Exactly solvable pieces for the spin-1/2 Heisenberg model on the hyperkagome lattice

Spins 1/2 sit on the infinite hyperkagome lattice (corner-sharing triangles in three dimensions). Its 3D cell has six sites (A1 to A6), and A4(0,1,0) is A4 shifted by (0,1,0) cells. Each cell's twelve bonds are equivalent, with J = 1: A1–A2, A1–A3, A1–A4, A1–A5, A2–A4(0,1,0), A2–A5, A2–A6(1,1,0), A3–A4, A3–A5(0,0,1), A3–A6, A4–A6(1,0,0), A5–A6(0,0,−1).
H = Σ J Sᵢ·Sⱼ counts each bond once, with ħ = 1. Bound the ground-state energy per site, e.

Let c be the mean of ⟨S·S⟩ over the bonds. There are 2 bonds per site, so e = 2c. An operator inequality on a small piece, averaged over its symmetry copies, constrains c in any state. Minimizing e under such constraints gives a lower bound. A piece's sites are numbered as listed, and a sum of spins shares its letter with its quantum number.

Single bonds allow −3/4 ≤ c ≤ 1/4, so e ≥ −3/2, with the optimum c = −3/4.

Stars.
(a) On the four-arm star {A1, A2, A3, A4, A5}, K = S₂+S₃+S₄+S₅ and T = S₁+K give S₁·K = (1/2)T(T+1) − (1/2)K(K+1) − 3/8, with minimum −3/2 at (K, T) = (2, 3/2) (next −1 at (1, 1/2), then 0 at (0, 1/2)). Its four bonds give 4c ≥ −3/2, which the last optimum's −3 violates.
By (a), e = (1/2)(4c) ≥ −3/4, now at c = −3/8.

Simplices.
(b) On the triangle {A1, A2, A5}, T = S₁+S₂+S₃ gives S₁·S₂ + S₁·S₃ + S₂·S₃ = (1/2)T(T+1) − 9/8, with minimum −3/4 at T = 1/2 (next 3/4 at 3/2). Its three bonds give 3c ≥ −3/4, which the last optimum's −9/8 violates.
By (b), e = (2/3)(3c) ≥ −1/2, now at c = −1/4.

Pieces with weighted inner bonds.
(c) On the bow tie {A1, A2, A5, A3, A4}, K = S₂+S₃, L = S₄+S₅, M = K+L and T = S₁+M give S₁·M + S₄·S₅ + S₂·S₃ = (1/2)T(T+1) − (1/2)M(M+1) + (1/2)L(L+1) + (1/2)K(K+1) − 15/8, with minimum −3/2 at (K, L, M, T) = (0, 0, 0, 1/2) and (0, 1, 1, 1/2) (next −1 at (1, 1, 2, 3/2)), up to swapping like groups of sites. Its six bonds give 6c ≥ −3/2, which the last optimum's −3/2 just meets.
They gain nothing, as c = −1/4 still satisfies both inequalities kept for these pieces. The other is −3c ≥ −3/4, from weights 1 (2–3) and −2 (1–2, 1–3) on the triangle {A1, A2, A5}.

Trial states give upper bounds.
Point the spins in a plane, with A1 at 0°, A2 at 120°, A3 at 120°, A4 at 240°, A5 at 240°, A6 at 0° in every cell. Then c = (1/4)cos 120°, so e ≤ −1/4 = −0.25.
Or isolate the bonds {A1, A4}, {A2, A5} and {A3, A6}, repeated in every cell. Rotation-averaged ground states make all other bonds vanish. So e ≤ (−3 × 3/4)/6 = −3/8 = −0.375.

Each row keeps the pieces above it, except in the last column. Gaps run from the exact fractions above to the −3/8 of the product of pieces, relative to its magnitude.
pieces added | inequalities kept for these pieces (the strongest for each left side) | e ≥ | gap | e ≥ from these and single bonds
single bonds | 2 | −1.5000 | 300% | −1.5000
stars | 1 | −0.7500 | 100% | −0.7500
simplices | 1 | −0.5000 | 33% | −0.5000
pieces with weighted inner bonds | 2 | −0.5000 | 33% | −0.5000
The last column also rests on:
  for pieces with weighted inner bonds, e = (1/3)(6c) ≥ −1/2

So −0.5000 ≤ e ≤ −0.3750.